The ground-state spin of Cr₆V₄ as a supertetrahedron

Sites 1, 2, 3, 4 are V⁴⁺ (s = 1/2); sites 5…10 are Cr³⁺ (s = 3/2). H = Σ J Sᵢ·Sⱼ over 24 bonds (model values, cm⁻¹):
J = 20 on 5–6, 5–7, 5–8, 5–9, 6–7, 6–8, 6–10, 7–9, 7–10, 8–9, 8–10, 9–10
J = 10 on 1–5, 1–6, 1–7, 2–5, 2–8, 2–9, 3–6, 3–8, 3–10, 4–7, 4–9, 4–10
Without diagonalizing, which total spin from 0 to 11 has the least energy E(S)? M is the total Sᶻ.

Bounds are rounded outwards (lower ones down, upper ones up). Differences and the percentage come from the printed bounds.

Lieb–Mattis fails on the loop 1–5–6–1, with its 3 antiferromagnetic bonds. A best collinear state turns 3, 4, 5, 7, 8 down and frustrates 1–6, 2–9, 3–8, 4–7, 5–7, 5–8, 6–10, 9–10, for an energy −630 + 2×210 = −210 and |M| = 0. Others tie with it at |M| = 1.

S(A) sums the spins on the sites A, and a ⊗ b → c gives the sizes of two spins and of their sum. In a coupled state Sᵢ acts as gᵢS(A) (projection theorem), with g = 1 at first. Joining A to B adds the energy K times the product S(A)·S(B), where K = Σ J gᵢgⱼ over the bonds between them:
  Align S(5,10) to 3: g = 1/2.
  Align S(6,9) to 3: g = 1/2.
  Align S(7,8) to 3: g = 1/2.
  S₂ with S₃, 1/2 ⊗ 1/2 → 0: product (0 − 0.75 − 0.75)/2 = −0.75, K = 0, energy 0.
  S₁ with S₄, 1/2 ⊗ 1/2 → 0: product (0 − 0.75 − 0.75)/2 = −0.75, K = 0, energy 0.
  S(5,10) with S(6,9), 3 ⊗ 3 → 3: product (12 − 12 − 12)/2 = −6, K = 4×20×(1/2)×(1/2) = 20, energy −120; g scales by 1/2 and 1/2.
  S(5,6,9,10) with S(7,8), 3 ⊗ 3 → 0: product (0 − 12 − 12)/2 = −12, K = 8×20×(1/4)×(1/2) = 20, energy −240.
So min E ≤ −120 − 240 = −360, with S = 0. A matrix-product state certifies E(0) ≤ −364.37. Any sector with a lower bound above that is out.

Split H − 70M into solvable pieces, whose minima add up to a lower bound. M′ is a piece's own M:
  5 S(5,6,8)² − 15M′ is least at spin 1/2: 5×0.75 − 15×(1/2) = −3.75; likewise S(5,7,9)², S(6,7,10)² and S(8,9,10)²
  5 S(1,5,6,7)² − 20M′ is least at spin 1: 5×2 − 20×1 = −10; likewise S(2,5,8,9)², S(3,6,8,10)² and S(4,7,9,10)²
Bonds in several pieces get their full J: 2×10 = 20 on 5–6 (and bonds equivalent by symmetry). The pieces' fields total 20 on 1, 2, 3, 4; 2×20 + 2×15 = 70 on 5…10. The field missing on single spins costs at most 4×50×(1/2) = 100. Subtract the squares' s(s+1) terms, 465. The sum is −4×3.75 − 4×10 − 100 − 465 = −620, so at M = S, E(S) ≥ −620 + 70S. That reaches −364.37 at S ≈ 3.65, and excludes S ≥ 4.

A moment bound minimizes ⟨H⟩ requiring only ⟨O†O⟩ ≥ 0 for spin polynomials O of a given degree (at degree 3, scalars and vectors on connected sites), and that S² acts as S(S+1) in the moments used. Optimality adds two facts about a sector's lowest state: ⟨[H, Sᵢ·Sⱼ×Sₖ]⟩ = 0, and ⟨[O, [H, O]]⟩ ≥ 0 for O = Σ c Sᵢ·Sⱼ. Certified bounds on E(S) (costs are for S = 0), with a dash where one wasn't run:
S | multiplets | degree 1 (5 moments, <0.1 s) ≥ | degree 2 (57, <0.1 s) ≥ | + optimality (57, 0.1 s) ≥ | + degree 3 (416, 1 s) ≥ | trial ≤
0 | 458 | −457.51 | −367.27 | −366.91 | −364.72 | −364.37
1 | 1242 | −457.51 | −366.82 | −366.42 | −364.48 | −363.45
2 | 1690 | −457.51 | −362.83 | – | – | –
3 | 1738 | −450.01 | −332.18 | – | – | –
The spins not listed are already excluded.

Degree 1 removes none; degree 2 removes S = 2 and 3; optimality removes none; degree 3 removes none. E(0) is enclosed to 0.35 cm⁻¹ (0.096% of 364.37). The bounds don't decide between S = 0 and 1. The trial energy for S = 1 is 0.92 cm⁻¹ above that for 0, and E(1) is enclosed to 1.03.

Uncertified, symmetrized ⟨Sᵢ·Sⱼ⟩ at S = 0 in the last relaxation (trial state in brackets), for one bond of each symmetry class: −0.09 (−0.08) on 1–5, −1.48 (−1.48) on 5–6.